The Hartree–Fock weight in FBeCl, from energy moments

FBeCl is linear, in the order F–Be–Cl along z. It has F–Be = 1.39 Å and Be–Cl = 1.81 Å. Ĥ is the Coulomb Hamiltonian of 16 electrons (14 more are frozen) in 11 orbitals: 6σ² 7σ² 8σ² 2π⁴ 9σ² 3π⁴ of Hartree–Fock (RHF) in cc-pVDZ, and the lowest 3 of the 4 virtual combinations closest to the ANO-RCC-MB space. Its rounded integrals define a finite-basis problem, not the continuum one. Energies are in mEh, with totals counted from E(RHF) = −573.744 Eh. The Fock levels are 6σ −1566 (86% on F), 7σ −1094 (83% on Cl), 8σ −692 (96% on F), 2π −641 (94% on F), 9σ −555 (89% on Cl), 3π −482 (94% on Cl), 4π 179 (89% on Be) and 10σ 193 (81% on Be). Percentages are uncertified weights of orbitals on atoms and, below, of vectors in excitations i → a of the RHF determinant (only the largest are listed).

ψ is the lowest of 2377 ¹A₁ states (in C₂v), with energy E₀. Bound w = |⟨Φ|ψ⟩|², for the RHF determinant Φ, from its Lanczos coefficients a_k (diagonal) and b_k, which encode its energy moments, and a sharp floor under the second level. Bounds are rounded outwards. Widths are taken from the printed bounds; other table entries, intermediate steps and diagnostics use unrounded values.

As exceptions, (V/D)², the share of the variance and the share of the slack come from the printed numbers.

The second ¹A₁ level (93% 3π → 4π), rounded down, is β = 359. A verified Cholesky factorization of Ĥ − β plus a rank-one term proves that only ψ lies below it (this step needs the whole matrix, and is not timed below). So w is Φ's whole weight below 359. These are the heaviest excitations in ψ, each with the norm V and mean energy D of its part of ĤΦ, and the first-order weight (V/D)² (all uncertified):
excitation | coupling V | energy D | (V/D)² | weight in ψ
2π² → 4π² | 95 | 1656 | 0.0033 | 0.0044
9σ 3π → 4π 10σ | 61 | 1190 | 0.0026 | 0.0031
3π² → 4π² | 55 | 1208 | 0.0021 | 0.0024
8σ 2π → 4π 10σ | 65 | 1664 | 0.0015 | 0.0020
2π → 4π | 0 | – | 0 | 0.0015

Their V² make up 66% of the variance, b₁² = 173.96². With a₁ = 0, Cantelli's inequality gives w ≥ 359²/(359² + 173.96²) ≈ 0.809. Next, a₂ = 1790.75, so the Ritz values are 895.375 ∓ √(895.375² + 173.96²) = −16.74 and 1807.49. As E₀ is below the first, averaging (Ĥ − 1807.49)² in Φ gives w ≤ (173.96² + 1807.49²)/1824.23² ≈ 0.991 (Gauss). For the other side, the pivots of the Lanczos matrix minus β start from d₁ = −359, with d₂ = 1790.75 − 359 + 173.96²/359 = 1516.0. Closing the chain with a* = β + b₂²/d₂ = 359 + 920.44²/1516.0 = 917.8 makes β an eigenvalue, with the levels −32.5, 359 and 2382.1 (Gauss–Radau) and the lowest eigenvector (1, −0.1867, 0.1808). No spectrum with these moments has less weight below β (Chebyshev–Markov–Stieltjes), so w ≥ 1/(1 + 0.1867² + 0.1808²) ≈ 0.936.

Repeating this for 10 steps (40 ms to find a_k and b_k), the lowest levels also enclose E₀ (Lehmann, Ritz). The last column uses the uncertified w = 0.98149:
k | a_k | b_k | d_k | a* | E₀ ≥ | E₀ ≤ | w ≥ | w ≤ | width/(1 − w)
1 | 0 | 174 | −359 | 275 | −84.3 | 0 | 0.809 | 1 | 10
2 | 1791 | 920 | 1516 | 918 | −32.5 | −16.7 | 0.936 | 0.991 | 3.0
3 | 3243 | 1713 | 2325 | 1621 | −24.4 | −19.5 | 0.965 | 0.987 | 1.2
4 | 4706 | 2538 | 3085 | 2447 | −22.3 | −20.3 | 0.9751 | 0.9848 | 0.52
5 | 5630 | 3103 | 3183 | 3383 | −21.59 | −20.65 | 0.9783 | 0.9837 | 0.29
6 | 6471 | 3211 | 3087 | 3699 | −21.35 | −20.87 | 0.9796 | 0.9828 | 0.17
7 | 6772 | 2737 | 3073 | 2797 | −21.23 | −21.00 | 0.9804 | 0.9821 | 0.092
8 | 6433 | 3027 | 3636 | 2880 | −21.16 | −21.05 | 0.98091 | 0.98178 | 0.047
9 | 6454 | 3072 | 3575 | 3000 | −21.122 | −21.073 | 0.98118 | 0.98163 | 0.024
10 | 6743 | 2893 | 3744 | 2594 | −21.105 | −21.083 | 0.98134 | 0.98156 | 0.012

At k = 3, 75% of the slack is in the lower bound, whose spectrum puts 0.026 at 359. The true second level has no weight, and the heaviest excited levels have 0.0038 at 571 (44% 2π → 4π), 0.0025 at 1110 (66% 9σ 3π → 4π 10σ) and 0.0019 at 1434 (71% 2π² → 4π²), uncertified. Lowering β to 169 or 55 would leave w ≥ 0.919 or 0.695. Knowing E₀ = −21.09 would give Eckart's w ≥ 359/380.09 ≈ 0.944, and Gordon's w ≤ 1/(1 + (21.09/173.96)²) ≈ 0.986, and then [0.9749, 0.9832] at k = 2, [0.9795, 0.9823] at k = 3 and [0.9806, 0.9819] at k = 4.

Varying F–Be, with new orbitals each time:
F–Be | b₁ | a₂ | b₂ | β | w ≥ (Cantelli) | w at k = 2 | w later | heaviest excitation
1.20 Å | 188 | 1891 | 948 | 383 | 0.805 | [0.936, 0.991] | [0.9785, 0.9834] at k = 5 | 0.61% 2π² → 4π²
1.39 Å | 174 | 1791 | 920 | 359 | 0.809 | [0.936, 0.991] | [0.9796, 0.9828] at k = 6 | 0.44% 2π² → 4π²
1.60 Å | 163 | 1685 | 880 | 340 | 0.812 | [0.936, 0.991] | [0.9787, 0.9823] at k = 6 | 0.34% 8σ 2π → 4π 10σ
1.90 Å | 155 | 1501 | 818 | 309 | 0.798 | [0.927, 0.990] | [0.9737, 0.9786] at k = 6 | 0.49% 9σ 2π → 10σ 4π
2.20 Å | 152 | 1303 | 772 | 227 | 0.691 | [0.877, 0.988] | [0.9605, 0.9648] at k = 8 | 1.2% 9σ² → 10σ²